Band minimum with anisotropic spin–orbit coupling, in a hexagonal lattice with plane group p3

A spin-½ particle in the infinite plane has H = p² + 0.6 p₁σy − 0.3 p₂σx + V, where p₁ and p₂ are the components of −i∇ along ∇x and across it (on the side of ∇y), and

V = 0.3 C₁ − 0.2 C₂ − 0.2 C₃ − 0.2 C₄
C₁ = cos x + cos y + cos(x − y)
C₂ = cos(2x − y) + cos(x − 2y) + cos(x + y)
C₃ = sin(2x − y) − sin(x − 2y) − sin(x + y)
C₄ = sin 2x − sin 2y − sin(2x − 2y)

The coordinates are the phases bᵢ·r of the cell's reciprocal basis, so ∇² = ∂x² + ∂x∂y + ∂y², with energies in units of ħ²b₁²/2m. Reciprocal vectors G = (h, j) have integer entries, and |G|² = h² + hj + j². Bound its least energy E₁ over all Bloch vectors. Γ is the point k = 0.

Bounds are rounded outwards (lower ones down, upper ones up), and squared distances are rounded up. Percentages come from the printed numbers.

Term by term V ≥ −(0.3×3 + 0.2×3 + 0.2×3 + 0.2×3) = −2.7, and subdividing the cell proves V ≥ v = −1.57. First bound E₀, the least energy of p² + V, whose eigenfunction is positive and so fully symmetric.

function | t = p² | mean square
f₁ = 1 | 0 | 1
f₂ = cos x + cos y + cos(x − y) | 1 | 3/2
f₃ = sin x − sin y − sin(x − y) | 1 | 3/2
f₄ = cos(2x − y) + cos(x − 2y) + cos(x + y) | 3 | 3/2
f₅ = sin(2x − y) − sin(x − 2y) − sin(x + y) | 3 | 3/2
f₆ = cos 2x + cos 2y + cos(2x − 2y) | 4 | 3/2
f₇ = sin 2x − sin 2y − sin(2x − 2y) | 4 | 3/2
f₈ = cos(3x − y) + cos(2x − 3y) + cos(x + 2y) | 7 | 3/2
f₉ = sin(3x − y) − sin(2x − 3y) − sin(x + 2y) | 7 | 3/2
f₁₀ = cos(3x − 2y) + cos(2x + y) + cos(x − 3y) | 7 | 3/2
f₁₁ = sin(3x − 2y) − sin(2x + y) − sin(x − 3y) | 7 | 3/2
f₁₂ = sin 3x − sin 3y − sin(3x − 3y) | 9 | 3/2

C₁f₁ = f₂
C₂f₁ = f₄
C₃f₁ = f₅
C₄f₁ = f₇
Vf₁ = 0.3 f₂ − 0.2 f₄ − 0.2 f₅ − 0.2 f₇
C₁f₂ = (3/2) f₁ + f₂ + f₄ + (1/2) f₆
C₂f₂ = f₂ + f₆ + (1/2) f₈ + (1/2) f₁₀
C₃f₂ = (1/2) f₉ + (1/2) f₁₁
C₄f₂ = (1/2) f₃ + (1/2) f₉ − (1/2) f₁₁ + (1/2) f₁₂
Vf₂ = 0.45 f₁ + 0.1 f₂ − 0.1 f₃ + 0.3 f₄ − 0.05 f₆ − 0.1 f₈ − 0.2 f₉ − 0.1 f₁₀ − 0.1 f₁₂

Orthogonal to f₁ and f₂, p² + V ≥ t + v ≥ 1 − 1.57 = −0.57. So E = −0.578 is a lower bound if the Schur complement of p² + V − E on f₁ and f₂ is nonnegative. Each other function lowers that by at most the product of its couplings over t + v − E, which leaves [[a, b], [b, c]], with
a = 0.578 − 0.12/2.008 − 0.06/3.008 ≥ 0.4982
c = 2.517 − 0.015/0.008 − 0.135/2.008 − 0.00375/3.008 − 0.09/6.008 − 0.015/8.008 ≥ 0.5566
|b| = |0.45 + 0.09/2.008| ≤ 0.4949
As a > 0 and ac ≥ b², E₀ ≥ −0.578. From above, f₁ + u f₂ has energy (0.9 u + 1.65 u²)/(1 + 1.5 u²), and u = −0.25 gives E₀ ≤ −0.111. More functions give −0.18497 ≤ E₀ ≤ −0.18496.

Without V the least energy is min [p² − 0.6 |p|] = −0.09, so E₁ ≥ −1.6600. Multiplying the minimizing spinor plane wave by that eigenfunction gives E₁ ≤ E₀ − 0.09 ≤ −0.2749. Completing squares, H = (p₁ + 0.3σy)² + (p₂ − 0.15σx)² − 0.1125 + V. A gauge field, even a matrix one, can't bring the kinetic energy below that of the spinor's modulus, so this diamagnetic inequality gives E₁ ≥ E₀ − 0.1125 ≥ −0.2975. Or give a share s of p² to the spin terms and the rest to V, and add the two parts' least energies. These rows include the best of s = 0.1, 0.2, …, 0.9:

s | spin part ≥ | lattice part ≥ | E₁ ≥
0.2 | −0.4500 | −0.2308 | −0.6808
0.4 | −0.2250 | −0.3096 | −0.5346
0.6 | −0.1500 | −0.4597 | −0.6097

The equal energies at ±k (time reversal) leave 1/2 of the zone, a quadrilateral with corners (2/3, −1/3), (1/3, 1/3), (1/3, −2/3) and (−1/3, 2/3). Keep 146 spinor waves, and use H ≥ p² − 0.6 |p| − 1.57 on the rest, with |p| ≥ |G| − max |k|, in a Schur complement at energy 0.4, to get a lower matrix. Cut the domain into cells, and let μ be the lower matrix's least eigenvalue at k, which is at most the lowest band there. For any point c, μ − |k − c|² is concave in k, so its least value at the corners bounds the whole cell. With rounded entries, eight triangles give E₁ ≥ −0.3172:

corners | μ there | c | squared distance to c | least difference
(1/6, 1/6), (0, 0), (−1/3, 2/3) | −0.2679, −0.2148, −0.2304 | (−0.08, 0.35) | 0.0493, 0.1009, 0.0843 | −0.3172
(1/6, 1/6), (0, 1/2), (−1/3, 2/3) | −0.2679, −0.1863, −0.2304 | (−0.05, 0.38) | 0.0463, 0.0229, 0.0813 | −0.3142
(1/6, 1/6), (1/3, 1/3), (0, 1/2) | −0.2679, −0.2304, −0.1863 | (0.21, 0.21) | 0.0057, 0.0457, 0.0673 | −0.2761
(1/2, −1/2), (1/3, −2/3), (0, 0) | −0.1863, −0.2304, −0.2148 | (0.17, −0.35) | 0.0819, 0.0753, 0.0919 | −0.3067
(1/2, 0), (1/3, 1/3), (1/6, 1/6) | −0.2504, −0.2304, −0.2679 | (0.3, 0.13) | 0.0309, 0.0493, 0.0143 | −0.2822
(2/3, −1/3), (0, 0), (1/6, 1/6) | −0.2304, −0.2148, −0.2679 | (0.35, −0.08) | 0.0843, 0.1009, 0.0493 | −0.3172
(2/3, −1/3), (1/2, −1/2), (0, 0) | −0.2304, −0.1863, −0.2148 | (0.35, −0.17) | 0.0753, 0.0819, 0.0919 | −0.3067
(2/3, −1/3), (1/2, 0), (1/6, 1/6) | −0.2304, −0.2504, −0.2679 | (0.38, −0.05) | 0.0813, 0.0229, 0.0463 | −0.3142

Ritz's value at about (0.301, 0), found by the bisection below, gives E₁ ≤ −0.279913. The slack is the distance to the best upper bound, as a share of E₀ − E₁ ≈ 0.0950. Now bisect the worst cell repeatedly, each half keeping its parent's bound if that is better. Here the corner values and distances aren't rounded.

method | E₁ ≥ | slack | time
diamagnetic | −0.2975 | 19% | –
sharing, s = 0.4 | −0.5346 | 268% | –
two triangles | −0.5637 | 299% | 33 ms
eight triangles | −0.3158 | 38% | 0.2 s
30 triangles | −0.28059 | 0.71% | 0.9 s
120 triangles | −0.279916 | 0.0032% | 3.7 s

So −0.279916 ≤ E₁ ≤ −0.279913. At Γ the band is at least −0.2148, so the minimum isn't there. The spin terms gain between 1.05 and 1.06 times what they do without V. At other couplings:

spin–orbit terms times | E₀ − E₁ | without V | a near-best k
0.5 | [0.0237, 0.0238] | 0.0225 | (0.15, −0.001)
1 | [0.0949, 0.0950] | 0.0900 | (0.30, 0)
1.5 | [0.2166, 0.2168] | 0.2025 | (0.55, −0.10)